Proving Temple's hypothesis for ¹Σ⁺, ³Σ⁺ and ³Π in LiHe₂H⁶⁺ (line, R = 0.8 bohr)

Two electrons move in the continuum around fixed nuclei: Li, He(1), H and He(2) lie on a line in that order, with spacing R, where R = 0.8. In atomic units Ĥ = h₁ + h₂ + 1/r₁₂, with h = −∇²/2 − 3/r_Li − 2/r_He(1) − 1/r_H − 2/r_He(2). Energies omit the nuclear repulsion, 2·2/0.8 + 6/0.8 + 3/1.6 + 4/1.6 + 6/2.4 = 19.375. The point group is C∞v, of whose rotations about the z axis only multiples of 45° are used to sort the states. In each of the sectors ¹Σ⁺ (totally symmetric), ³Σ⁺ and ³Π (transforming like x), the levels are E₀ ≤ E₁ ≤ …, with each multiplet counted once. How much repulsion must a bound on E₁ keep for Temple's inequality to bound E₀?

Bounds are rounded outwards (lower ones and ρ down, upper ones up). Gaps and widths come from the printed numbers, and the gaps are rounded up.

For a normalized ψ of K symmetrized correlated Gaussians, λ = ⟨Ĥ⟩ is an upper bound and r = (Ĥ − λ)ψ is the residual. If λ < ρ ≤ E₁, then (Ĥ − E₀)(Ĥ − ρ) ≥ 0, which gives Temple's E₀ ≥ λ − ‖r‖²/(ρ − λ). Even with half its kinetic energy, h is certified to stay above −14.8. So with T the electrons' kinetic energy and any s > 0, Ĥ + c ≥ (T + s)/2 for c = 29.6 + s/2. Dividing the product by Ĥ + c discounts the residual's short wavelengths, and gives the weighted bound E₀ ≥ λ − μ(ρ + c)/(ρ − λ) for a certified μ ≥ 2⟨r|(T + s)⁻¹|r⟩. Both norms are rounded up far enough to cover the rounding of λ.

The states of h below −1.56 are counted by the eigenvalues above 1 of its Birman–Schwinger kernel. Expanding that in 2024 Sturmians, with a bound on the rest, shows that eigenvalue number 29 is at most 0.976, so there are only 28: 10×σ + 5×π + 3×δ + φ. Gaussian orbitals |i⟩ approximate those, and 2×π + 3×σ more, marked °, allow for correlation. Bounds on their residuals prove h ≥ Σ eᵢ|i⟩⟨i| − 1.56(1 − P), where P projects on all 35. These are the main ones used below, with their radius about the centre of charge, their mean inverse distance from each kind of centre (which shows where they sit) and their e:

orbital | √⟨r²⟩ | ⟨1/r_Li⟩ | ⟨1/r_He(1)⟩ | ⟨1/r_H⟩ | ⟨1/r_He(2)⟩ | e
1σ | 0.923 | 2.55 | 1.82 | 0.83 | 0.49 | −8.929
2σ | 0.994 | 1.32 | 1.46 | 1.54 | 1.02 | −6.711
3σ | 1.33 | 0.93 | 1.23 | 1.16 | 1.71 | −5.430
1π | 1.26 | 0.92 | 1.04 | 0.80 | 0.55 | −4.381
4σ | 1.7 | 0.83 | 0.88 | 0.64 | 0.60 | −3.598
2π | 1.7 | 0.69 | 0.70 | 0.77 | 0.71 | −3.259
5σ | 1.7 | 0.73 | 0.81 | 1.14 | 0.85 | −3.186
6σ | 2.1 | 0.80 | 0.70 | 0.59 | 0.63 | −2.765
3π | 2.4 | 0.53 | 0.61 | 0.52 | 0.43 | −2.407
4π | 2.3 | 0.54 | 0.51 | 0.52 | 0.55 | −2.155
5π | 3.1 | 0.41 | 0.42 | 0.44 | 0.41 | −1.844
7π° | 2.0 | 1.33 | 0.91 | 0.67 | 0.47 | −0.774
13σ° | 2.1 | 1.54 | 1.24 | 1.09 | 1.20 | −0.373

Without repulsion a configuration has its bare energy, the sum of its e. A state with an electron outside P is only known to lie above −8.929 − 1.56 = −10.489, a ceiling on every bound from these orbitals. Bazley's projection restores part of the repulsion: by Cauchy–Schwarz, 1/r₁₂ is at least the operator that is (Q r₁₂ Q)⁻¹ on a set Q of configurations and 0 elsewhere, so that replacement lowers every level. A bound is set either by an eigenvalue of the matrix inside Q or by something left outside. Q starts from the lowest two configurations. Each later step adds the lowest one outside if that holds the bound down, and otherwise the one that gains most at that step. The first few give a certificate: with their bare energies D on a diagonal and a rounded matrix M ≥ Q r₁₂ Q, completing squares in D + M⁻¹ − x leaves as many negative ones as there are eigenvalues below x. That is done with the exact M⁻¹ and shown rounded, without terms under 0.0005, and rounding M and x can leave it a little below the table's row for the same configurations. The conclusions use each table's last row, and not these short certificates. Each table also shows how far below λ the two bounds on E₀ fall with that ρ, rounded up.

¹Σ⁺ has 13·14/2 (σ⊗σ) + 7·8/2 (π⊗π) + 3·4/2 (δ⊗δ) + 1·2/2 (φ⊗φ) = 126 configurations. With K = 256 (53 s), λ = −16.273843, ‖r‖² = 0.443, s = 5, c = 32.1 and μ = 1.22×10⁻⁵.

added to Q | its bare energy | ρ set by | ρ | ρ − λ | Temple gap | weighted gap
nothing |  | 1σ 2σ | −15.640 | 0.633843 | 0.699 | 0.000317
(1σ)² | −8.929 − 8.929 = −17.858 | 1σ 2σ | −15.640 | 0.633843 | 0.699 | 0.000317
1σ 2σ | −8.929 − 6.711 = −15.640 | Q's matrix | −14.715 | 1.558843 | 0.285 | 0.000137
1σ 3σ | −8.929 − 5.430 = −14.359 | Q's matrix | −14.669 | 1.604843 | 0.277 | 0.000133
1σ 6σ | −8.929 − 2.765 = −11.694 | Q's matrix | −14.659 | 1.614843 | 0.275 | 0.000132
(2σ)² | −6.711 − 6.711 = −13.422 | Q's matrix | −14.653 | 1.620843 | 0.274 | 0.000132
1σ 13σ° | −8.929 − 0.373 = −9.302 | Q's matrix | −14.649 | 1.624843 | 0.273 | 0.000132
all 126 |  | Q's matrix | −14.598 | 1.675843 | 0.265 | 0.000128

Dropping the repulsion already gives ρ > λ. For the first three, with x = −14.67:

rows of M | rows of M⁻¹, to four decimals | diagonal of D + M⁻¹ − x
0.784  −0.156  0.050 | 1.3120  0.1896  0.0199 | −1.8760
−0.156  1.134  −0.520 | 0.1896  1.0577  0.3266 | 0.0877
0.050  −0.520  1.655 | 0.0199  0.3266  0.7062 | 1.0172

The quadratic form is about −1.876(v₁ − 0.101v₂ − 0.011v₃)² + 1.017(v₃ + 0.323v₂)² + 0.0007v₂². Outside Q nothing is below (2σ)² at −13.422, so E₁ ≥ −14.67, against the table's −14.669.

³Σ⁺ has 13·12/2 (σ⊗σ) + 7·6/2 (π⊗π) + 3·2/2 (δ⊗δ) = 102 configurations. With K = 256 (53 s), λ = −14.851218, ‖r‖² = 0.561, s = 5, c = 32.1 and μ = 2.52×10⁻⁵.

added to Q | its bare energy | ρ set by | ρ | ρ − λ | Temple gap | weighted gap
nothing |  | 1σ 3σ | −14.359 | 0.492218 | 1.14 | 0.000909
1σ 2σ | −8.929 − 6.711 = −15.640 | 1σ 3σ | −14.359 | 0.492218 | 1.14 | 0.000909
1σ 3σ | −8.929 − 5.430 = −14.359 | Q's matrix | −13.727 | 1.124218 | 0.500 | 0.000412
1σ 5σ | −8.929 − 3.186 = −12.115 | Q's matrix | −13.710 | 1.141218 | 0.492 | 0.000407
1σ 6σ | −8.929 − 2.765 = −11.694 | Q's matrix | −13.701 | 1.150218 | 0.488 | 0.000404
1σ 4σ | −8.929 − 3.598 = −12.527 | Q's matrix | −13.697 | 1.154218 | 0.487 | 0.000402
2σ 4σ | −6.711 − 3.598 = −10.309 | Q's matrix | −13.694 | 1.157218 | 0.485 | 0.000401
all 102 |  | Q's matrix | −13.658 | 1.193218 | 0.471 | 0.000390

Dropping the repulsion already gives ρ > λ. For the first three, with x = −13.711:

rows of M | rows of M⁻¹, to four decimals | diagonal of D + M⁻¹ − x
1.425  −0.380  0.080 | 0.7451  0.1624  −0.0002 | −1.1839
−0.380  1.743  −0.365 | 0.1624  0.6327  0.1125 | −0.0153
0.080  −0.365  1.937 | −0.0002  0.1125  0.5375 | 2.1335

The quadratic form is about 2.133(v₃ + 0.053v₂)² − 1.184(v₁ − 0.137v₂)² + 0.0010v₂². Outside Q nothing is below 1σ 4σ at −12.527, so E₁ ≥ −13.711, against the table's −13.710.

³Π has 13·7 (σ⊗π) + 7·3 (π⊗δ) + 3·1 (δ⊗φ) = 115 configurations. With K = 256 (93 s), λ = −12.49247, ‖r‖² = 0.582, s = 10, c = 34.6 and μ = 5.75×10⁻⁵. This ψ also reaches ³Φ, which Bazley's bound puts above −10.489.

added to Q | its bare energy | ρ set by | ρ | ρ − λ | Temple gap | weighted gap
nothing |  | 1σ 2π | −12.188 | 0.30447 | 1.92 | 0.00424
1σ 1π | −8.929 − 4.381 = −13.310 | 1σ 2π | −12.188 | 0.30447 | 1.92 | 0.00424
1σ 2π | −8.929 − 3.259 = −12.188 | Q's matrix | −11.631 | 0.86147 | 0.676 | 0.00154
1σ 5π | −8.929 − 1.844 = −10.773 | Q's matrix | −11.621 | 0.87147 | 0.668 | 0.00152
1σ 7π° | −8.929 − 0.774 = −9.703 | Q's matrix | −11.609 | 0.88347 | 0.659 | 0.00150
1σ 4π | −8.929 − 2.155 = −11.084 | Q's matrix | −11.599 | 0.89347 | 0.652 | 0.00149
2σ 4π | −6.711 − 2.155 = −8.866 | Q's matrix | −11.597 | 0.89547 | 0.650 | 0.00148
all 115 |  | Q's matrix | −11.580 | 0.91247 | 0.638 | 0.00146

Dropping the repulsion already gives ρ > λ. For the first three, with x = −11.622:

rows of M | rows of M⁻¹, to four decimals | diagonal of D + M⁻¹ − x
1.376  −0.237  −0.056 | 0.7449  0.0995  0.0254 | −0.9431
−0.237  1.869  −0.367 | 0.0995  0.5612  0.0688 | −0.0048
−0.056  −0.367  3.076 | 0.0254  0.0688  0.3338 | 1.1828

The quadratic form is about 1.183(v₃ + 0.021v₁ + 0.058v₂)² − 0.944(v₁ − 0.104v₂)² + 0.0013v₂². Outside Q nothing is below 1σ 3π at −11.336, so E₁ ≥ −11.622, against the table's −11.621.

Below, E₀ is enclosed by λ and the smallest gap. Separate Ritz calculations bound E₁ from above. The width of E₀'s enclosure is given relative to the ionization energy (the ion's ground energy, from a separate trial function, less this level's upper bound: −8.924 + 16.273 = 7.349 for ¹Σ⁺, −8.924 + 14.851 = 5.927 for ³Σ⁺, −8.924 + 12.492 = 3.568 for ³Π).

sector | leading configurations of E₀ → E₁ (uncertified) | E₀ | width | E₁ | E₁ − E₀
¹Σ⁺ | (1σ)² (96%) → 1σ 2σ (80%) | [−16.273971, −16.273843] | 0.0017% | [−14.598, −14.528] | [1.675, 1.746]
³Σ⁺ | 1σ 2σ (96%) → 1σ 3σ (96%) | [−14.851608, −14.851218] | 0.0066% | [−13.658, −13.628] | [1.193, 1.224]
³Π | 1σ 1π (97%) → 1σ 2π (95%) | [−12.49393, −12.49247] | 0.041% | [−11.58, −11.554] | [0.912, 0.940]

The second Ritz value of ψ's Gaussians, −11.550 in ³Π, is above E₁ and would be a false ρ. The lowest triplet is ³Σ⁺, as the same methods give ³Π ≥ −12.49393, ³Δ ≥ −11.053 and at least −10.489 in every other sector.